Proving the ground-state spin of a seven-site cluster with nine bonds as a site energy varies

The seven sites have one orbital each, and the nine bonds are 1–2–3–4–5, 1–3, 1–4, 1–7, 2–4 and 2–6. The Hamiltonian is H = −t Σ hᵢⱼ + Σ εᵢnᵢ + U Σ nᵢ↑nᵢ↓, where hᵢⱼ = Σσ (c†ᵢσ cⱼσ + h.c.) hops along a bond. Here t = 1 and U = 4, so energies are in units of t. The site energy εᵢ is −1 on sites 1, 2 and 4, and 0 elsewhere.

Let H(λ) be this Hamiltonian with the energy of site 3 lowered by λ. E(S) is the finite model's lowest energy with six electrons and total spin S. Which spin is lowest at each point of 0.5 ≤ λ ≤ 5?

Lower bounds are rounded down, intervals where the spin is proved are rounded inwards, and those that contain a crossing outwards. Percentages come from the printed intervals.

Values on a grid prove nothing in between, but each E is a minimum of functions linear in λ, and so is concave. It therefore lies above the chord through any two lower bounds, between their points, and below the straight line ⟨H(λ)⟩ of any one trial state, whose slope is that state's occupation of the shifted sites, with a minus sign. The lower bounds below come from verified Cholesky factorizations (the numbers of multiplets are 490 for S = 0 and 588 for S = 1; 2.0 s in all), and the lines from the lowest state at each point, rounded upwards.

λ | E(0) ≥ | line above E(0) | E(1) ≥ | line above E(1) | other spins ≥
0.5 | −8.4577 | −8.1916 − 0.5321λ | −8.1925 | −7.8189 − 0.7469λ | −7.4543
1.5 | −9.0700 | −8.03 − 0.6932λ | −9.0638 | −7.6019 − 0.9745λ | −8.5434
2 | −9.5211 | −7.3597 − 1.0806λ | −9.5692 | −7.4824 − 1.0433λ | −9.1015
3 | −10.6450 | −7.1259 − 1.1729λ | −10.6659 | −7.2232 − 1.1475λ | −10.2575
3.5 | −11.2477 | −6.9013 − 1.2417λ | −11.2528 | −7.0487 − 1.2011λ | −10.8627
3.7 | −11.4995 | −6.7743 − 1.277λ | −11.4954 | −6.9641 − 1.2246λ | −11.1113
4 | −11.8918 | −6.5292 − 1.3406λ | −11.8684 | −6.8173 − 1.2627λ | −11.4924
4.5 | −12.5946 | −5.9523 − 1.476λ | −12.5846 | −5.2584 − 1.628λ | −12.1520
4.6 | −12.7437 | −5.8143 − 1.5063λ | −12.7487 | −5.1352 − 1.655λ | −12.2880
5 | −13.3707 | −5.2332 − 1.6274λ | −13.4304 | −4.6841 − 1.7492λ | −12.8467

The lines above E(1) from λ = 2 and 3 meet at λ ≈ 2.4875, at a height of −10.0776. The nearest rival chord, under E(0), is at −10.0690 there and clears both ends too, so S = 1 on that whole interval. Between λ = 4 and 4.5, the chord under E(1) minus the line −6.5292 − 1.3406λ above E(0) goes from 0.0232 to −0.0227, which gives S = 0 from 4 up to 4.252. Between λ = 3.5 and 3.7, the chord under E(0) minus the line −7.0487 − 1.2011λ above E(1) goes from 0.00485 to −0.00673, which gives S = 1 from 3.5 up to 3.583. The points were chosen one at a time, each near the middle of a long stretch that was still open. Using every interval's chords and the lines from its two ends, they decide this much:

point added | proved | share of the range left open
0.5 and 5 | S = 0 on (0.5, 0.91); S = 1 on (4.91, 5) | 89%
2 | S = 0 on (0.5, 1.18); S = 1 on (1.86, 2.19) and (4.88, 5) | 75%
4 | S = 0 on (0.5, 1.18) and (3.88, 4.1); S = 1 on (1.86, 2.33) and (4.79, 5) | 65%
3 | S = 0 on (0.5, 1.18) and (3.84, 4.1); S = 1 on (1.86, 3.2) and (4.79, 5) | 45%
4.5 | S = 0 on (0.5, 1.18), (3.84, 4.25) and (4.28, 4.54); S = 1 on (1.86, 3.2) and (4.64, 5) | 32%
1.5 | S = 0 on (0.5, 1.51), (3.84, 4.25) and (4.28, 4.54); S = 1 on (1.59, 3.2) and (4.64, 5) | 19%
3.5 | S = 0 on (0.5, 1.51), (3.79, 4.25) and (4.28, 4.54); S = 1 on (1.59, 3.55) and (4.64, 5) | 10%
3.7 | S = 0 on (0.5, 1.51), (3.65, 4.25) and (4.28, 4.54); S = 1 on (1.59, 3.58) and (4.64, 5) | 6.2%
4.6 | S = 0 on (0.5, 1.518), (3.641, 4.252) and (4.278, 4.559); S = 1 on (1.588, 3.583) and (4.573, 5) | 3.7%

The singlet and the triplet cross somewhere in 1.518 ≤ λ ≤ 1.588. At λ = 1.5 their lines' slopes are −0.6932 and −0.9745, so raising λ favours the triplet. The triplet and the singlet cross somewhere in 3.583 ≤ λ ≤ 3.641. At λ = 3.7 their lines' slopes are −1.2246 and −1.277, so raising λ favours the singlet. The singlet and the triplet cross somewhere in 4.559 ≤ λ ≤ 4.573. At λ = 4.6 their lines' slopes are −1.5063 and −1.655, so raising λ favours the triplet.